The Neumann gap of a polyomino of 20 squares

· · · A · · ·
· · B C D · ·
· E F G H I J
· K L M N O ·
· P Q R · · ·
S T · · · · ·

With ∂ψ/∂n = 0 on the boundary of these 20 unit squares, the continuum −∇² has λ₁ = 0. Bound λ₂. Refine the bounds with high-order elements.

Bounds are rounded outwards (lower ones down, upper ones up). Widths come from the printed bounds.

Let m be the mean of ψ on a square. Over adjacent pairs, Σ(m − m′)² ≤ ∫|∇ψ|², and the variance within the squares is at most ∫|∇ψ|²/π². Adding the variances between and within them gives 1/λ₂ ≤ 1/a + 1/π², where a is the gap of the squares' graph Laplacian.

Dropping BF, DH, EK, FL, HN, IO, PQ and QR leaves a tree. Join every pair of squares by its path. By Cauchy–Schwarz, 20/a is at most the largest total length of the paths through one link.

link | smaller side | sizes | each side's summed distances to it | total length
GM | ABCDEFGHIJ | 10, 10 | 16, 21 | 10×10 + 10×16 + 10×21 = 470
LM | KLPQST | 6, 14 | 11, 30 | 6×14 + 14×11 + 6×30 = 418
KL | KPST | 4, 16 | 6, 45 | 4×16 + 16×6 + 4×45 = 340
KP | PST | 3, 17 | 3, 61 | 3×17 + 17×3 + 3×61 = 285
CG | ABCD | 4, 16 | 3, 40 | 4×16 + 16×3 + 4×40 = 272
GH | HIJ | 3, 17 | 3, 41 | 3×17 + 17×3 + 3×41 = 225
PT | ST | 2, 18 | 1, 78 | 2×18 + 18×1 + 2×78 = 210
HI | IJ | 2, 18 | 1, 58 | 2×18 + 18×1 + 2×58 = 170
FG | EF | 2, 18 | 1, 44 | 2×18 + 18×1 + 2×44 = 142
MN | NO | 2, 18 | 1, 44 | 2×18 + 18×1 + 2×44 = 142
ST | S | 1, 19 | 0, 96 | 19 + 96 = 115
IJ | J | 1, 19 | 0, 76 | 19 + 76 = 95
EF | E | 1, 19 | 0, 62 | 19 + 62 = 81
NO | O | 1, 19 | 0, 62 | 19 + 62 = 81
AC | A | 1, 19 | 0, 58 | 19 + 58 = 77
BC | B | 1, 19 | 0, 58 | 19 + 58 = 77
CD | D | 1, 19 | 0, 58 | 19 + 58 = 77
LQ | Q | 1, 19 | 0, 54 | 19 + 54 = 73
MR | R | 1, 19 | 0, 46 | 19 + 46 = 65

So a ≥ 2/47 and λ₂ ≥ 0.0423. The full Laplacian has the diagonal (1, 2, 4, 2, 2, 4, 4, 4, 3, 1, 3, 4, 4, 3, 2, 3, 3, 2, 1, 2). With 0.19 taken off it, the pivots are 0.810, 1.81, 2.02, 1.32, 1.81, 2.50, 2.37, 2.10, 2.33, 0.381, 2.06, 2.25, 2.00, 0.552, −5.68, 2.31, 2.00, 1.35, 0.810, 0.0031. Only O's is negative, so a > 0.19 and λ₂ ≥ 0.186. From above, try a bilinear ψ with these corner values:

  ·   ·   ·  −8  −7   ·   ·   ·
  ·   ·  −3  −6  −8  −9   ·   ·
  ·   4   0  −3  −7 −10 −15 −16
  ·   6   4   0  −5 −10 −14 −16
  ·  11   9   4  −2 −10 −12   ·
 24  20  15   6   3   ·   ·   ·
 24  22  21   ·   ·   ·   ·   ·

Summed from A to T, ∫|∇ψ|² = (12 + 108 + 82 + 28 + 112 + 148 + 160 + 106 + 124 + 16 + 174 + 244 + 256 + 276 + 64 + 420 + 406 + 204 + 64 + 166)/6 = 1585/3, ∫ψ² = (1896 + 378 + 1336 + 2614 + 496 + 76 + 586 + 2356 + 5464 + 8380 + 2112 + 772 + 148 + 1776 + 4792 + 7014 + 2800 + 372 + 18256 + 13768)/36 = 18848/9 and ∫ψ = −1/2. Without its mean, ψ gives λ₂ ≤ 0.253. On triangles of diameter h, Crouzeix–Raviart elements with Liu's correction, and conforming linear ones, give these lower and upper bounds:

h | edges | lower | upper | width/upper | time
1 | 133 | 0.208 | 0.253 | 18% | 10 ms
1/2 | 506 | 0.220 | 0.237 | 7.2% | 20 ms
1/4 | 1972 | 0.2247 | 0.2313 | 2.9% | 50 ms
1/8 | 7784 | 0.2266 | 0.2292 | 1.1% | 0.4 s (also bounding λ₃ to λ₆)

The finest mesh also proves λ₃ ≥ ρ = 0.451. For a normalized trial state u of energy Λ < ρ and a field σ with div σ = −Λu and σ·n = 0 on the walls, let η² = ∫|σ − ∇u|². Lehmann–Goerisch gives 1/λ₂ ≤ 1/Λ + ρη²/(Λ²(ρ − Λ)).

degree | triangles | η² | lower | upper Λ | width/upper | time
2 | 80 | 0.00473 | 0.2218 | 0.2312 | 4.1% | 20 ms
3 | 272, graded | 6.4×10⁻⁵ | 0.22775 | 0.227888 | 0.061% | 40 ms
4 | 464, graded | 1.76×10⁻⁶ | 0.2278394 | 0.2278430 | 0.0016% | 0.1 s